The mixture A₂₀B₃ in a one-dimensional trap, with contact forces

20 bosons A of mass 2 and three bosons B of mass 1 move in ℝ, each with p²/2m + ½mx² (ħ = ω = 1). A pair at distance r has V = −0.1δ(r) for AA, V = −0.3δ(r) for AB and V = −0.2δ(r) for BB. E is the ground-state energy.

Bounds, including those on the pairs' levels, are rounded outwards (lower ones down, upper ones up). The gap and percentages come from the printed numbers.

The total mass is 40 + 3 = 43. Post's identity makes H − 1/2 a sum of pair terms ½wp² + ½kr² + V, with k = mm′/43 and w = (m + m′)²/(43mm′). For gδ(r) the lowest level is η√(wk), where 2Γ(¾ − η/2)/Γ(¼ − η/2) = −γ and γ = g/(w³k)^¼.
pair | number | k | w | √(wk) | γ | η | level ≥
AA | 190 | 4/43 | 4/43 | 0.09302 | −1.075 | −0.4329 | −0.0403
AB | 60 | 2/43 | 9/86 | 0.06977 | −3.51094 | −6.1433 | −0.4287
BB | 3 | 1/43 | 4/43 | 0.04651 | −3.04056 | −4.5960 | −0.2138
So E ≥ 0.5 − 190 × 0.0403 − 60 × 0.4287 − 3 × 0.2138 = −33.5204.

The internal kinetic energy of A₂₀ and B₃ can be reshared, since any normalized mix of pᵢ − P/N, pⱼ − P′/N′ and two species' relative momentum is conjugate to r, with P and P′ their total momenta. A share s from N bosons of total mass M gives like pairs w = 4s/M, and n unlike pairs √w = Σ√(s(N − 1)²/Mn) + √((M + M′)²/43MM′n). A gives 0.69 (was 40/43) to AA and 0.31 (was 3/43) to AB; B gives 0.91 (was 40/43) to AB and 0.09 (was 3/43) to BB (20 ms to optimize).
pair | w, rounded down | √(wk) | γ | η | level ≥
AA | 0.69 × 1/10 ≥ 0.069000 | 0.08012 | −1.34498 | −0.7962 | −0.0638
AB | [√(0.31 × 361/2400) + √(0.91 × 1/45) + √(43/7200)]² ≥ 0.18959 | 0.09390 | −2.24838 | −2.4808 | −0.2330
BB | 0.09 × 4/3 ≥ 0.12000 | 0.05283 | −2.51195 | −3.1168 | −0.1647
Now E ≥ 0.5 − 190 × 0.0638 − 60 × 0.2330 − 3 × 0.1647 = −26.0961.

From above take exp(−½Σar²), with a = 0.29 for AA, 0.32 for AB and 0.19 for BB. A pair has ⟨r²⟩ = (1/2)R and ⟨δ⟩ = 1/√(πR), where R is its resistance in a network of conductances a. Modes within A have stiffness 20 × 0.29 + 3 × 0.32 = 6.76 and within B have stiffness 20 × 0.32 + 3 × 0.19 = 6.97. Energies are rounded up.
pair | R | (1/4)a(1/m + 1/m′) | (1/4)kR | ⟨V⟩ | all such pairs
AA | 2/6.76 ≈ 0.2959 | 0.0725 | 0.0069 | −0.1037 | −4.6170
AB | (19/20)/6.76 + (2/3)/6.97 + 1/19.20 ≈ 0.2883 | 0.1200 | 0.0034 | −0.3152 | −11.5080
BB | 2/6.97 ≈ 0.2869 | 0.0950 | 0.0017 | −0.2106 | −0.3417
With the centre of mass, E ≤ −15.9667.

So −26.0961 ≤ E ≤ −15.9667. The gap 10.1294 is 26% of the trial state's Σ|⟨V⟩| = 39.2, and resharing closed 42% of Post's. Gaussians of the unrounded widths overshoot the reshared levels by totals of 4.8079 for AA, 5.1374 for AB and 0.1811 for BB, leaving 0.0030 for the trial state's extra kinetic energy and rounding.

Changing only AB gives:
V for AB | A's share to AB | Post | reshared | upper
0.3δ(r) | 0.031 | −2.675 | −2.216 | 5.089
−0.15δ(r) | 0.14 | −13.949 | −13.326 | −7.590
−0.6δ(r) | 0.526 | −110.981 | −61.972 | −39.061